Certified correlations of the spin-½ Heisenberg bond-alternating chain

Each cell n ∈ ℤ has spins aₙ and bₙ of length ½ (ħ = 1), and

H = Σₙ [aₙ·bₙ + 0.5 bₙ·aₙ₊₁].

Bound the mean of O = aₙ·bₙ, averaged over n, in every ground state, and then other correlations.

Bounds, including those on probabilities, are rounded outwards (lower ones down, upper ones up). Widths and probabilities come from the printed bounds.

The spectrum of O runs from −0.75 to 0.25. A matrix-product state of bond dimension χ = 32 has energy at most U = −0.77693 per cell. A ground state of H is a trial state for H + tΣₙO, so if that operator's energy is at least L(t), then t⟨O⟩ ≥ L(t) − U.

For t = 0.5, that operator is the sum of the translates of

K = 0.2 a₁·b₁ + 1.3 a₂·b₂ + 0.3 b₁·a₂ + 0.2 b₂·a₃.

The sectors of K begin at −1.1444 for total spin ½, −0.939 for 3/2 and 0.5 for 5/2. So ⟨O⟩ ≥ (−1.145 + 0.77693)/0.5 ≥ −0.737.

For t = −0.25, take

K = 0.2 a₁·b₁ + 0.55 a₂·b₂ + 0.3 b₁·a₂ + 0.2 b₂·a₃.

The sectors of K begin at −0.6115 for total spin ½, −0.399 for 3/2 and 0.3125 for 5/2. So ⟨O⟩ ≤ (−0.612 + 0.77693)/(−0.25) ≤ −0.659.

Averaged over translations, any state's density matrix on the consecutive sites a₁, b₁, a₂, b₂, a₃, b₃, a₄, b₄, a₅, b₅ (written a₁…b₅) has equal marginals on its first and last eight spins. Minimizing the energy over all such matrices, at round values of t picked with hindsight from the optimization below, gives:

t | L(t) | ⟨O⟩
−0.1 | −0.7059 | ≤ −0.710
−0.05 | −0.7414 | ≤ −0.710
−0.02 | −0.76283 | ≤ −0.705
0.05 | −0.8132 | ≥ −0.726
0.1 | −0.8493 | ≥ −0.724
0.2 | −0.9220 | ≥ −0.726

With t optimized for each side (in places only coarsely), and shown rounded, the interval closes as follows. Each row rests on separate certificates, which are not printed. Widths are fractions of the operator's spectral range.

best cluster tried of each length, by L(0) | L(0) | best t found (lower, upper) | ⟨O⟩ | width | time
a₁b₁a₂ | −0.809 | 2.3, −0.42 | −0.745 to −0.558 | 19% | 0.09 s
a₁…b₂ | −0.809 | 2.3, −0.41 | −0.745 to −0.558 | 19% | 0.03 s
a₁…a₃ | −0.7822 | 0.49, −0.21 | −0.735 to −0.663 | 7.2% | 0.04 s
a₁…b₃ | −0.7822 | 0.49, −0.21 | −0.735 to −0.663 | 7.2% | 0.05 s
a₁…a₄ | −0.7780 | 0.19, −0.12 | −0.728 to −0.699 | 2.9% | 0.07 s
a₁…b₄ | −0.7780 | 0.19, −0.12 | −0.728 to −0.699 | 2.9% | 0.1 s
a₁…a₅ | −0.77717 | 0.084, −0.068 | −0.724 to −0.711 | 1.3% | 0.2 s
a₁…b₅ | −0.77717 | 0.084, −0.068 | −0.724 to −0.711 | 1.3% | 1 s

Without any U, a₁…b₅ allows −0.75 to 0.25; with U = −0.37499 (χ = 1), −0.75 to 0.001; with U = −0.759 (χ = 2), −0.749 to −0.638.

The same method bounds other means. The last two columns, from the density matrix that gives L(0) and from the trial state, are uncertified.

operator | spectral range | proved on a₁…b₅ | width | at L(0) | trial state
aₙ·bₙ | 1 | −0.724 to −0.711 | 1.3% | −0.718 | −0.719
bₙ·aₙ₊₁ | 1 | −0.132 to −0.107 | 2.5% | −0.119 | −0.116
aₙ·aₙ₊₁ | 1 | 0.090 to 0.108 | 1.8% | 0.099 | 0.097
aₙ·bₙ₊₁ | 1 | −0.121 to −0.099 | 2.2% | −0.110 | −0.109
bₙ·aₙ₊₂ | 1 | −0.041 to −0.016 | 2.5% | −0.028 | −0.021
aₙ·aₙ₊₂ | 1 | 0.016 to 0.041 | 2.5% | 0.029 | 0.023
aₙ·bₙ₊₂ | 1 | −0.044 to −0.018 | 2.6% | −0.031 | −0.026
bₙ·aₙ₊₃ | 1 | −0.044 to −0.0001 | 4.4% | −0.031 | −0.005
aₙ·aₙ₊₃ | 1 | 0.004 to 0.041 | 3.7% | 0.029 | 0.006

These averages over n have consequences. The spins aₙ and bₙ are entangled for at least some n, as −0.711 < −0.25, the limit for separable states, and form a singlet with mean probability 96.1 to 97.4%.